Quantum Max Cut on a 4-regular graph with 12 vertices and 24 edges

On 12 qubits, hᵢⱼ = (1 − SWAPᵢⱼ)/2 projects on a singlet. Bound the top eigenvalue λ of Σ hᵢⱼ over the 24 edges 1–2, 1–3, 1–7, 1–12, 2–3, 2–5, 2–10, 3–4, 3–9, 4–5, 4–6, 4–8, 5–6, 5–11, 6–7, 6–12, 7–8, 7–9, 8–9, 8–11, 9–10, 10–11, 10–12, 11–12.

Bounds are rounded outwards (lower ones down, upper ones up). Percentages come from the printed bounds, and the share of λ that the matching achieves is rounded down.

Any state's score bounds λ from below. A maximum cut, {1,2,4,6,9,11} | {3,5,7,8,10,12}, misses 1–2, 4–6, 7–8, 10–12, and scores 20/2 as a product state. Singlets on the matching 1–12, 2–10, 3–9, 4–8, 5–11, 6–7 leave 1/4 on the other edges, and score 6 + 18/4 = 10.5.

From above, a star of d edges has Σh ≤ (d+1)/2, so the positive parts of 2⟨h⟩ − 1 form a fractional matching. Its dual, yᵢ + yⱼ ≥ 1 with y = 1/2 on every vertex, gives λ ≤ (24 + 6)/2 = 15.

Squares of Hermitian operators are nonnegative, and expand by h² = h and {hᵢⱼ, hᵢₖ} = (hᵢⱼ + hᵢₖ − hⱼₖ)/2. Images are under the 8 symmetries generated by (2 3)(4 5)(7 12)(8 11)(9 10), (1 6)(2 4)(3 5)(7 12)(8 10)(9 11) and (1 7)(2 8)(3 9)(4 10)(5 11)(6 12).
  (6 − 2(h₁,₂ + h₁,₃) − 3(h₁,₇ + h₁,₁₂))² = 36 − 12(h₁,₂ + h₁,₃) − 16.5(h₁,₇ + h₁,₁₂) − 2h₂,₃ − 3(h₂,₇ + h₂,₁₂ + h₃,₇ + h₃,₁₂) − 4.5h₇,₁₂, weight 6, 4 images
  (6 − 2(h₁,₂ + h₂,₃) − 3(h₂,₅ + h₂,₁₀))² = 36 − 12(h₁,₂ + h₂,₃) − 16.5(h₂,₅ + h₂,₁₀) − 2h₁,₃ − 3(h₁,₅ + h₁,₁₀ + h₃,₅ + h₃,₁₀) − 4.5h₅,₁₀, weight 6, 8 images
  (3 − 2(h₁,₂ + h₁,₃ + h₂,₃))² = 9 − 6(h₁,₂ + h₁,₃ + h₂,₃), weight 7, 4 images
The weighted sum is ≥ 0, with constant 4×6×36 + 8×6×36 + 4×7×9 = 2844. Dropping non-edges, each coefficient of −h should reach 198:
  8 edges like 1–2: 2×6×12 + 6×2 + 7×6 = 198
  1–7, 1–12, 6–7, 6–12: 2×6×16.5 = 198
  2–3, 4–5, 8–9, 10–11: 6×2 + 2×6×12 + 7×6 = 198
  2–5, 3–4, 8–11, 9–10: 2×6×16.5 = 198
  2–10, 3–9, 4–8, 5–11: 2×6×16.5 = 198
So λ ≤ 2844/198 < 14.3637.

Diagonalization certifies 13.1115 ≤ λ ≤ 13.1116. Measured from the lower end, the stars are 14% off and these squares 9.6%. At level k of a hierarchy, a semidefinite program finds the best sum of squares of degree-k polynomials in Paulis or swaps:
  Pauli level 1 (12 moments): λ ≤ 18.7501, 43% off
  swap level 1 (224 moments): λ ≤ 13.4044, 2.2% off
  Pauli level 2 (224 moments, 0.3 s): λ ≤ 13.2366, 0.95% off

Uncertified ⟨h⟩ at swap level 1 (in brackets, the top eigenstate), for one edge of each symmetry class: 0.42 (0.34) on 1–2, 0.68 (0.72) on 1–7, 0.55 (0.58) on 2–3, 0.62 (0.60) on 2–5, 0.68 (0.70) on 2–10.

Total spin 6 scores 0. For each lower total spin S, the top eigenvalue, and its bound from swap level 1 with ⟨hS²⟩ = S(S+1)⟨h⟩ imposed:
  S = 5, irrep [11,1], dimension 12 − 1 = 11: 3.5; bound 3.639
  S = 4, irrep [10,2], dimension 66 − 12 = 54: 6.549; bound 6.945
  S = 3, irrep [9,3], dimension 220 − 66 = 154: 9.152; bound 9.570
  S = 2, irrep [8,4], dimension 495 − 220 = 275: 11.010; bound 11.491
  S = 1, irrep [7,5], dimension 792 − 495 = 297: 12.334; bound 12.768
  S = 0, irrep [6,6], dimension 924 − 792 = 132: 13.112; bound 13.405
Only S = 0 has a bound reaching λ.

By the printed squares alone, the matching achieves 10.5/14.3637 ≥ 73.1% of λ.